Foreseeing from small pieces where a 2-RDM bound needs help: 8 electrons in 7 orbitals of nitrous oxide with its N1–N2 bond stretched to 1.85 Å

Nitrous oxide (N₂O, SMILES [N-]=[N+]=O, with its heavy atoms numbered from the left), with its N1–N2 bond stretched from 1.11 to 1.85 Å. It lies along z. Bond lengths in Å: N2–O 1.15. We keep 8 electrons in 7 localized RHF/6-31G orbitals, and freeze the other 14. Filled in the mean field: 1 = s(N1), 2 = πy(N2–O), 3 = πx(N1–N2), 4 = πy(N1–N2). Empty: 5 = πy*(N1–N2–O), 6 = outer px(N1), 7 = outer py(N1). Outer orbitals lie beyond the valence shells.

H = Σ h_pq E_pq + ½ Σ (pq|rs)(E_pq E_rs − δ_qr E_ps), where E_pq = a_p†a_q + b_p†b_q, and a and b annihilate up and down electrons. Our bounds are for this finite model, defined by these rounded integrals, with h_pq = h_qp, (pq|rs) = (qp|rs) = (rs|pq) and all others zero. Repulsion integrals under 8 were replaced by their mean field. All energies are in millihartree.
h11 = −4051, h22 = −2776, h33 = −3344, h44 = −3332, h55 = −2807, h66 = −2305, h77 = −2313, h24 = −50, h25 = 226, h27 = −40, h36 = 622, h45 = −346, h47 = 617, h57 = 302
(11|11) = 690, (11|22) = 200, (11|33) = 562, (11|44) = 562, (11|55) = 336, (11|66) = 552, (11|77) = 544, (22|22) = 634, (22|33) = 249, (22|44) = 256, (22|55) = 493, (22|66) = 201, (22|77) = 212, (33|33) = 515, (33|44) = 472, (33|55) = 353, (33|66) = 494, (33|77) = 453, (44|44) = 515, (44|55) = 374, (44|66) = 456, (44|77) = 491, (55|55) = 522, (55|66) = 304, (55|77) = 325, (66|66) = 510, (66|77) = 459, (77|77) = 498
(13|13) = 103, (14|14) = 103, (15|15) = 30, (16|16) = 38, (17|17) = 38, (24|24) = 25, (25|25) = 146, (34|34) = 22, (35|35) = 9, (36|36) = 101, (37|37) = 11, (45|45) = 126, (46|46) = 12, (47|47) = 100, (57|57) = 49, (67|67) = 22
(11|24) = −21, (11|25) = −59, (11|27) = 16, (11|36) = −149, (11|45) = 164, (11|47) = −149, (11|57) = −104, (22|25) = 106, (22|36) = −21, (22|45) = −123, (22|47) = −23, (22|57) = 45, (33|25) = −58, (33|36) = −113, (33|45) = 87, (33|47) = −103, (33|57) = −61, (44|25) = −65, (44|27) = 8, (44|36) = −103, (44|45) = 103, (44|47) = −114, (44|57) = −69, (55|24) = 31, (55|25) = −35, (55|27) = −12, (55|36) = −54, (55|45) = −81, (55|47) = −63, (55|57) = 23, (66|24) = −10, (66|25) = −50, (66|27) = 10, (66|36) = −113, (66|45) = 110, (66|47) = −106, (66|57) = −73, (77|24) = −10, (77|25) = −57, (77|27) = 11, (77|36) = −104, (77|45) = 118, (77|47) = −111, (77|57) = −78
(12|14) = −12, (13|16) = −37, (14|15) = 55, (14|17) = −38, (15|17) = −22, (24|25) = −49, (24|27) = −10, (24|45) = −32, (24|47) = 8, (24|57) = 16, (25|27) = 19, (25|36) = 11, (25|47) = 14, (27|45) = 16, (27|47) = −8, (27|57) = −12, (34|35) = 8, (34|67) = 19, (35|67) = 8, (36|45) = −45, (36|47) = 77, (36|57) = 42, (37|46) = 11, (45|47) = −51, (45|57) = −65, (47|57) = 52

We want to raise a lower bound on the energy E of the lowest singlet. In a large molecule, trying every condition would be too slow. Can small pieces of it, as in the method of increments, tell us which to add? The variational 2-RDM (two-electron reduced density matrix) lower bound, or bootstrap, is a semidefinite program. Its unknowns are the one- and two-body moments (expectation values), and it minimizes ⟨H⟩ under conditions that the true state meets. The moments that it finds, the minimizer, need not be those of any state. They can be taken real, and averaged over spin rotations and the changes of orbitals' signs that leave H unchanged. We start with the sum rules ⟨N⟩ = 8, ⟨E_pq N⟩ = 8⟨E_pq⟩ and ⟨S²⟩ = 0, and with ⟨O†O⟩ ≥ 0 for every O that removes two electrons (the P condition), adds two (Q) or moves one (G). At each step we try several further conditions, and keep the cheapest that gains at least three quarters as much as the best.

For orbital 1, say, α1 = a1†a1, β1 = b1†b1, α1′ = 1 − α1, n1 = E11, m1 = 2 − n1, S1 is its spin, and z1 and s1 project on zero and single occupation. A configuration lists the number of electrons in each orbital. The upper bound comes from a trial state, here the lowest singlet eigenvector, at −16040.246. Its main configurations, with their weights rounded down, are 2222000 84.5%, 2220200 7.8%, 2221100 4.2%, 2022200 1.3%, 2220101 0.63%, 2211011 0.24%. Numbers are computed in floating point unless they are called proved. Proved bounds are rounded outwards. Unproved energies and gains can be off by 1 in their last digit, as we round them so that they add up. Working uses the printed numbers, an expectation value given without working uses the unrounded moments, and a 0 may be a small number rounded.

We group each empty orbital with the filled one with which it has the largest exchange integral (pq|pq), which gives {1}, {2,5}, {3,6} and {4,7}. A piece is a few of these groups, with the other orbitals frozen at their mean-field occupations. P, Q and G are exact for two electrons or two holes, so the error starts with pairs of groups. We compare them with the lowest singlet of each such piece that has two to four empty orbitals.
piece | filled orbitals | largest integral that excites both | gap
{2,3,5,6} | πy(N2–O) and πx(N1–N2) | (25|36) = 11 | 0.077
{2,4,5,7} | πy(N2–O) and πy(N1–N2) | (27|45) = 16 | 0.339
{3,4,6,7} | πx(N1–N2) and πy(N1–N2) | (36|47) = 77 | 0.109
If these errors simply added, the whole bound's would be 0.525.

Step 1. P, Q and G give −16046.457, which leaves a gap of 6.211. We show a few of the moments, rounded, in units of 10⁻⁴. We mostly pick ones that differ a lot from the trial state's, or that a test below depends on.
moment | meaning | trial state | minimizer
m3 | holes in πx(N1–N2) | 102 | 323
z1 | s(N1) empty | 5 | 25
m1n6 | holes in s(N1) times electrons in outer px(N1) | 5 | 97
m3n6 | holes in πx(N1–N2) times electrons in outer px(N1) | 146 | 189
S1·S5 | spin correlation of s(N1) and πy*(N1–N2–O) | 0 | −22
S3·S5 | spin correlation of πx(N1–N2) and πy*(N1–N2–O) | 1 | −142
E54 | an electron from πy(N1–N2) to πy*(N1–N2–O) | −1903 | −1688
Against the trial state, the minimizer changes the terms of H that move no electrons by +9.53. Among the others, it saves most on moving an electron from πy(N1–N2) to πy*(N1–N2–O) (−5.20), then two electrons from πx(N1–N2) and πy(N1–N2) to outer px(N1) and outer py(N1) (−4.63), then a pair from πy(N1–N2) to outer py(N1) (−1.74).
With K = n5 + n6 + n7 electrons excited, ⟨K(K − 1)⟩/⟨K⟩ would be 1 for double excitations alone. It is 0.86 in the trial state and 1.01 in the minimizer, whose excitations come in larger bunches.

To find the numbered tests, we scan thousands of simple inequalities at the minimizer, and pick a few that it breaks, favouring short ones with a large estimated gain.

(1) The spin of s(N1) can't pair fully with πy(N2–O) and πy*(N1–N2–O) at once. They have spin j ≤ 1, and its product with a spin ½ is at least −(j + 1)/2. So S1·(S2 + S5) ≥ −s1.
⟨s1 + S1·S2 + S1·S5⟩ = 3 + 0 + (−22) = −19, which is impossible. The trial state gives 0.

(2) X = α1′ + β3′ − β6 takes integer values, so X(X − 1) ≥ 0.
⟨½X(X − 1)⟩ = ⟨β6 + α1′β3′ − α1′β6 − β3′β6⟩ = 65 + 8 − 25 − 65 = −17, which is impossible. The trial state gives 0.7.

Erdahl's T1 condition is ⟨O†O + OO†⟩ ≥ 0 for any sum O of products of three annihilators. The three-body terms cancel. T2 is like T1, but for products of a creator followed by two annihilators. Braces limit O to some orbitals. Doublet or quartet limits O to that spin. We can ask that a few orbitals have a positive reduced density matrix, with only the electron numbers and spins that the other orbitals can complete. Its higher moments are new unknowns, shared with any other condition on those orbitals.
A condition's cost is its number of Lagrange multipliers: one for an equation or inequality, and r(r + 1)/2 for each spin block with r rows, which makes 3724 for P, Q and G. Its gain is the rise in the bound when we add it and solve again. Its gain in its piece is defined in the same way, for the piece made of its own orbitals, with the conditions kept so far that lie there.
condition | cost | gain in its piece | gain
T1 on {2,3,5,6} | 220 | 0.060 | 0.563
T1 on {2,4,5,7} | 220 | 0.338 | 1.928
T1 on {3,4,6,7} | 220 | 0.028 | 0.025
quartet T2 on {2,3,5,6} | 300 | 0.060 | 0.375
quartet T2 on {2,4,5,7} | 300 | 0.338 | 2.162
density matrix of {3,4,6,7} | 902 | 0.109 | 2.016
We keep T1 on {2,4,5,7}, and the gap falls to 4.283.

Step 2.
moment | meaning | trial state | minimizer
m3 | holes in πx(N1–N2) | 102 | 304
z1 | s(N1) empty | 5 | 22
S1·S3 | spin correlation of s(N1) and πx(N1–N2) | 0 | 11
S3·S5 | spin correlation of πx(N1–N2) and πy*(N1–N2–O) | 1 | −106
E54 | an electron from πy(N1–N2) to πy*(N1–N2–O) | −1903 | −1810

The negative eigenvalues of the whole T1 matrix, over spin orbitals, add up to −805 in those units, with most weight on products of the orbitals 147 (14%), 236 (12%), 246 (7%) and 146 (6%). Those of T2 add up to −3036, led by 5†26 (3%), 5†46 (3%), 7†36 (3%) and 6†36 (3%).

(3) The spin of πx(N1–N2) can couple to s(N1) only while that holds one electron, and S1·S3 is −¾ in a singlet and ¼ in a triplet. So S1·S3 ≤ ¼ s1.
⟨¼ s1 − S1·S3⟩ = ¼(3) − 11 = −10.25, which is impossible. The trial state gives 0.

(4) This tests the amplitude for moving an electron from πy(N1–N2) to πy*(N1–N2–O) with the T2 operators u = b3†a3a5, v = b6†a5a6 and w = b3†a3a4, writing (u,v) for ⟨u†v + vu†⟩.
(u,u) = ⟨α3β3′α5 + α3′β3α5′⟩ = ⟨α3′ − α3′β3′ − α3′α5 + β3′α5⟩ = 152 − 47 − 127 + 56 = 34
(v,v) = ⟨α5α6β6′ + α5′α6′β6⟩ = ⟨β6 + α5α6 − α5β6 − α6β6⟩ = 59 + 30 − 33 − 36 = 20
(w,w) = ⟨α3β3′α4 + α3′β3α4′⟩ = ⟨β3′ − α3′β3′ + α3′α4′ − β3′α4′⟩ = 152 − 47 + 28 − 42 = 91
(u,v) = ⟨a3†b6†b3a6⟩ = 32
(u,w) = ⟨−a5†a4α3′ + a5†a4β3′⟩ = −(−7) + 28 = 35
(v,w) = 0
For O = 3u − 3v − w, (O,O) = 9(34) + 9(20) + 91 − 18(32) − 6(35) + 6(0) = −209, which is impossible. The trial state gives 35.

T2′ extends T2 by letting each of its two squares add its own single annihilators, on any of the same orbitals, to O.
condition | cost | gain in its piece | gain
T1 on {3,4,6,7} | 220 | 0.028 | 0.000
quartet T2 on {2,4,5,7} | 300 | 0.000 | 0.771
T1 on {1,2,4,5,7} | 875 | 0.192 | 0.888
density matrix of {2,3,5,6} | 902 | 0.077 | 0.673
density matrix of {2,4,5,7} | 902 | 0.001 | 1.107
density matrix of {3,4,6,7} | 902 | 0.109 | 1.450
quartet T2 on {1,2,4,5,7} | 1275 | 0.241 | 1.255
T2′ on {2,3,5,6} | 2928 | 0.077 | 0.330
T2′ on {2,4,5,7} | 2928 | 0.001 | 0.857
We keep the density matrix of {3,4,6,7}, and the gap falls to 2.833.

Step 3.
moment | meaning | trial state | minimizer
m3 | holes in πx(N1–N2) | 102 | 211
z1 | s(N1) empty | 5 | 13
S1·S5 | spin correlation of s(N1) and πy*(N1–N2–O) | 0 | −11
S3·S5 | spin correlation of πx(N1–N2) and πy*(N1–N2–O) | 1 | −40
E54 | an electron from πy(N1–N2) to πy*(N1–N2–O) | −1903 | −1875

(5) W = 3 S1·S5 + S1·S4 vanishes unless s(N1) has an unpaired electron. If only orbital 5 has one too, W ≥ −9/4, and if only 4 has, W ≥ −¾. If both have, W is 1 in the quartet and −1 ± ½√7 in the doublets. So, rounding down, W ≥ −(19/8) s1.
⟨(19/8) s1 + 3 S1·S5 + S1·S4⟩ = (19/8)(2) + 3(−11) + 0 = −28.25, which is impossible. The trial state gives 0.

From here on, if no candidate gains much, we also try T2′ on one or two pieces of three groups, which we pick by an estimate on the whole molecule.
condition | cost | gain in its piece | gain
quartet T2 on {2,3,5,6} | 300 | 0.060 | 0.013
quartet T2 on {2,4,5,7} | 300 | 0.000 | 0.594
quartet T2 on {3,4,6,7} | 300 | 0.000 | 0.000
T1 on {1,2,4,5,7} | 875 | 0.192 | 0.380
quartet T2 on {1,2,4,5,7} | 1275 | 0.241 | 0.897
quartet T2 on {2,3,4,5,6,7} | 4095 | 0.733 | 1.203
We keep quartet T2 on {2,3,4,5,6,7}, and the gap falls to 1.630.

Step 4.
moment | meaning | trial state | minimizer
m3 | holes in πx(N1–N2) | 102 | 134
m1m3 | holes in s(N1) times holes in πx(N1–N2) | 0 | 34
m1n6 | holes in s(N1) times electrons in outer px(N1) | 5 | 41
S3·S5 | spin correlation of πx(N1–N2) and πy*(N1–N2–O) | 1 | −14
E63E74 | electrons from πx(N1–N2) to outer px(N1) and from πy(N1–N2) to outer py(N1) | −963 | −1048
Against the trial state, the minimizer changes the terms of H that move no electrons by +3.43. Among the others, it saves most on moving two electrons from πx(N1–N2) and πy(N1–N2) to outer px(N1) and outer py(N1) (−1.32), then an electron from πy(N1–N2) to πy*(N1–N2–O) (−1.14), then a pair from πy(N1–N2) to πy*(N1–N2–O) (−0.50).

The negative eigenvalues of T1 add up to −125, led by 167 (46%), 166 (13%), 457 (4%) and 347 (4%). Those of T2 add up to −477, led by 3†16 (14%), 3†17 (10%), 4†16 (10%) and 1†34 (8%).

(6) This tests the amplitude for moving a pair from πx(N1–N2) to outer px(N1) with the T2 operators u = b3†a1a6 and v = b6†a1a3.
(u,u) = ⟨α1β3′α6 + α1′β3α6′⟩ = ⟨α1′ − α1′β3′ − α1′α6 + β3′α6⟩ = 10 − 8 − 10 + 24 = 16
(v,v) = ⟨α1α3β6′ + α1′α3′β6⟩ = ⟨1 − α1′ − α3′ − β6 + α1′α3′ + α1′β6 + α3′β6⟩ = 10000 − 10 − 67 − 57 + 8 + 10 + 24 = 9908
(u,v) = ⟨−a6†b6†b3a3⟩ = 466
For O = 20u − v, (O,O) = 400(16) + 9908 − 40(466) = −2332, which is impossible. The trial state gives 1906.

condition | cost | gain in its piece | gain
quartet T2 on {2,4,5,7} | 300 | 0.000 | 0.000
T1 on {1,3,4,6,7} | 875 | 0.000 | 0.119
density matrix of {2,3,5,6} | 902 | 0.077 | 0.000
quartet T2 on {1,2,4,5,7} | 1275 | 0.241 | 0.028
T2′ on {1,2,3,5,6} | 10455 | 0.224 | 0.069
T2′ on {1,3,4,6,7} | 10455 | 0.001 | 0.093
T2′ on {2,3,4,5,6,7} | 30201 | 0.917 | 1.145
The last addition has cut the gain of quartet T2 on {2,4,5,7} from 0.594 to 0.000. We keep T2′ on {2,3,4,5,6,7}, and the gap falls to 0.485.

At three of the four steps, a condition with the largest gain in its piece also gained most in the whole. But at one of those steps it shared that largest gain with one that did worse in the whole. These four additions cost 35418. Leaving out each addition in turn would lose 0.014, 0.023, 0.000 and 1.145. So quartet T2 on {2,3,4,5,6,7} could now be dropped. For comparison, P, Q and G would leave 1.863 with all of T1 at a cost of 6958, or 0.194 with all of T2′ at a cost of 74781.

For the conditions that we kept, the Lagrange multipliers write H as a constant plus terms with nonnegative expectation values (a sum-of-squares certificate, too long to print). Rounding them and the trial state, checking in exact arithmetic and rounding the result outwards proves −16040.732 ≤ E ≤ −16040.246.
Evaluating the certificate in the trial state shows where the remaining gap is, rounded so as to add up: 0.028 in P, 0.081 in Q, 0.079 in G, 0.013 in T1 on {2,4,5,7}, 0.019 in the density matrix of {3,4,6,7}, 0.022 in quartet T2 on {2,3,4,5,6,7} and 0.243 in T2′ on {2,3,4,5,6,7}.